Band minimum with Rashba spin–orbit coupling, in a hexagonal lattice with plane group p6mm

A spin-½ particle in the infinite plane has H = p² + 0.5 p₁σy − 0.5 p₂σx + V, where p₁ and p₂ are the components of −i∇ along ∇x and across it (on the side of ∇y), and

V = C₁ − C₂
C₁ = cos 2x + cos 2y + cos(2x − 2y)
C₂ = cos 3x + cos 3y + cos(3x − 3y)

The coordinates are the phases bᵢ·r of the cell's reciprocal basis, so ∇² = ∂x² + ∂x∂y + ∂y², with energies in units of ħ²b₁²/2m. Reciprocal vectors G = (h, j) have integer entries, and |G|² = h² + hj + j². Bound its least energy E₁ over all Bloch vectors.

Bounds are rounded outwards (lower ones down, upper ones up), and squared distances are rounded up. Percentages come from the printed numbers.

Term by term V ≥ −(1×3 + 1×3) = −6, and subdividing the cell proves V ≥ v = −4.51. First bound E₀, the least energy of p² + V, whose eigenfunction is positive and so fully symmetric.

function | t = p² | mean square
f₁ = 1 | 0 | 1
f₂ = cos x + cos y + cos(x − y) | 1 | 3/2
f₃ = cos 2x + cos 2y + cos(2x − 2y) | 4 | 3/2
f₄ = cos(3x − 2y) + cos(3x − y) + cos(2x − 3y) + cos(2x + y) + cos(x − 3y) + cos(x + 2y) | 7 | 3
f₅ = cos 3x + cos 3y + cos(3x − 3y) | 9 | 3/2
f₆ = cos(4x − 2y) + cos(2x − 4y) + cos(2x + 2y) | 12 | 3/2
f₇ = cos 4x + cos 4y + cos(4x − 4y) | 16 | 3/2
f₈ = cos(5x − 3y) + cos(5x − 2y) + cos(3x − 5y) + cos(3x + 2y) + cos(2x − 5y) + cos(2x + 3y) | 19 | 3
f₉ = cos 5x + cos 5y + cos(5x − 5y) | 25 | 3/2

C₁f₁ = f₃
C₂f₁ = f₅
Vf₁ = f₃ − f₅
C₁f₃ = (3/2) f₁ + f₃ + f₆ + (1/2) f₇
C₂f₃ = (1/2) f₂ + (1/2) f₄ + (1/2) f₈ + (1/2) f₉
Vf₃ = 1.5 f₁ − 0.5 f₂ + f₃ − 0.5 f₄ + f₆ + 0.5 f₇ − 0.5 f₈ − 0.5 f₉

Orthogonal to f₁ and f₃, p² + V ≥ t + v ≥ 1 − 4.51 = −3.51. So E = −3.542 is a lower bound if the Schur complement of p² + V − E on f₁ and f₃ is nonnegative. Each other function lowers that by at most the product of its couplings over t + v − E, which leaves [[a, b], [b, c]], with
a = 3.542 − 1.5/8.032 ≥ 3.3552
c = 12.813 − 0.375/0.032 − 0.75/6.032 − 1.5/11.032 − 0.375/15.032 − 0.75/18.032 − 0.375/24.032 ≥ 0.7518
b = 1.5
As a > 0 and ac ≥ b², E₀ ≥ −3.542. From above, f₁ + u f₃ has energy (3 u + 7.5 u²)/(1 + 1.5 u²), and u = −0.19 gives E₀ ≤ −0.283. More functions give −0.50200 ≤ E₀ ≤ −0.50199.

Without V the least energy is min [p² − 0.5 |p|] = −0.0625, so E₁ ≥ −4.5725. Multiplying the minimizing spinor plane wave by that eigenfunction gives E₁ ≤ E₀ − 0.0625 ≤ −0.5644. Completing squares, H = (p₁ + 0.25σy)² + (p₂ − 0.25σx)² − 0.125 + V. A gauge field, even a matrix one, can't bring the kinetic energy below that of the spinor's modulus, so this diamagnetic inequality gives E₁ ≥ E₀ − 0.125 ≥ −0.6270. Or give a share s of p² to the spin terms and the rest to V, and add the two parts' least energies. These rows include the best of s = 0.1, 0.2, …, 0.9:

s | spin part ≥ | lattice part ≥ | E₁ ≥
0.1 | −0.6250 | −0.5584 | −1.1834
0.3 | −0.2084 | −0.7302 | −0.9386
0.5 | −0.1250 | −1.0704 | −1.1954

V's symmetries, with the spin turned to match, and time reversal leave 1/12 of the zone, a triangle with corners Γ = (0, 0), M = (1/2, 0) and K = (1/3, 1/3). Keep 374 spinor waves, and use H ≥ p² − 0.5 |p| − 4.51 on the rest, with |p| ≥ |G| − max |k|, in a Schur complement at energy 0.4, to get a lower matrix. Cut the domain into cells, and let μ be the lower matrix's least eigenvalue at k, which is at most the lowest band there. For any point c, μ − |k − c|² is concave in k, so its least value at the corners bounds the whole cell. With rounded entries, eight triangles give E₁ ≥ −0.5837:

corners | μ there | c | squared distance to c | least difference
Γ, (1/4, 0), (1/12, 1/12) | −0.5286, −0.5773, −0.5682 | (0.2, 0.02) | 0.0444, 0.0019, 0.0103 | −0.5792
(1/12, 1/12), (1/6, 1/24), (1/6, 1/6) | −0.5682, −0.5744, −0.5765 | (0.17, 0.11) | 0.0106, 0.0050, 0.0031 | −0.5796
(1/6, 1/24), (5/24, 1/12), (1/6, 1/6) | −0.5744, −0.5773, −0.5765 | (0.17, 0.11) | 0.0050, 0.0012, 0.0031 | −0.5796
(1/6, 1/24), (1/4, 0), (5/24, 1/12) | −0.5744, −0.5773, −0.5773 | (0.23, 0.04) | 0.0040, 0.0012, 0.0015 | −0.5788
(1/6, 1/6), M, K | −0.5765, −0.5300, −0.5287 | (0.24, 0.16) | 0.0050, 0.0516, 0.0550 | −0.5837
(1/4, 0), (7/24, 1/24), (1/6, 1/6) | −0.5773, −0.5743, −0.5765 | (0.21, 0.08) | 0.0048, 0.0051, 0.0057 | −0.5822
(1/4, 0), M, (1/3, 1/12) | −0.5773, −0.5300, −0.5645 | (0.28, 0) | 0.0009, 0.0484, 0.0143 | −0.5788
(7/24, 1/24), (1/3, 1/12), (1/6, 1/6) | −0.5743, −0.5645, −0.5765 | (0.22, 0.11) | 0.0050, 0.0106, 0.0031 | −0.5796

Ritz's value at (7/48, 7/48), found by the bisection below, gives E₁ ≤ −0.577348. The slack is the distance to the best upper bound, as a share of E₀ − E₁ ≈ 0.0754. Now bisect the worst cell repeatedly, each half keeping its parent's bound if that is better. Here the corner values and distances aren't rounded.

method | E₁ ≥ | slack | time
diamagnetic | −0.6270 | 66% | –
sharing, s = 0.3 | −0.9386 | 479% | –
one triangle | −0.6120 | 46% | 0.2 s
eight triangles | −0.5821 | 6.3% | 2.3 s
30 triangles | −0.57786 | 0.68% | 9.2 s
120 triangles | −0.577359 | 0.015% | 39 s

So −0.577359 ≤ E₁ ≤ −0.577348. At Γ the band is at least −0.5286, so the minimum isn't there. The spin terms gain between 1.20 and 1.21 times what they do without V. At other couplings:

spin–orbit terms times | E₀ − E₁ | without V | a near-best k
0.5 | [0.0186, 0.0187] | 0.0156 | (0.13, 0)
1 | [0.0753, 0.0754] | 0.0625 | (0.15, 0.15)
1.5 | [0.1749, 0.1750] | 0.1406 | (0.25, 0.24)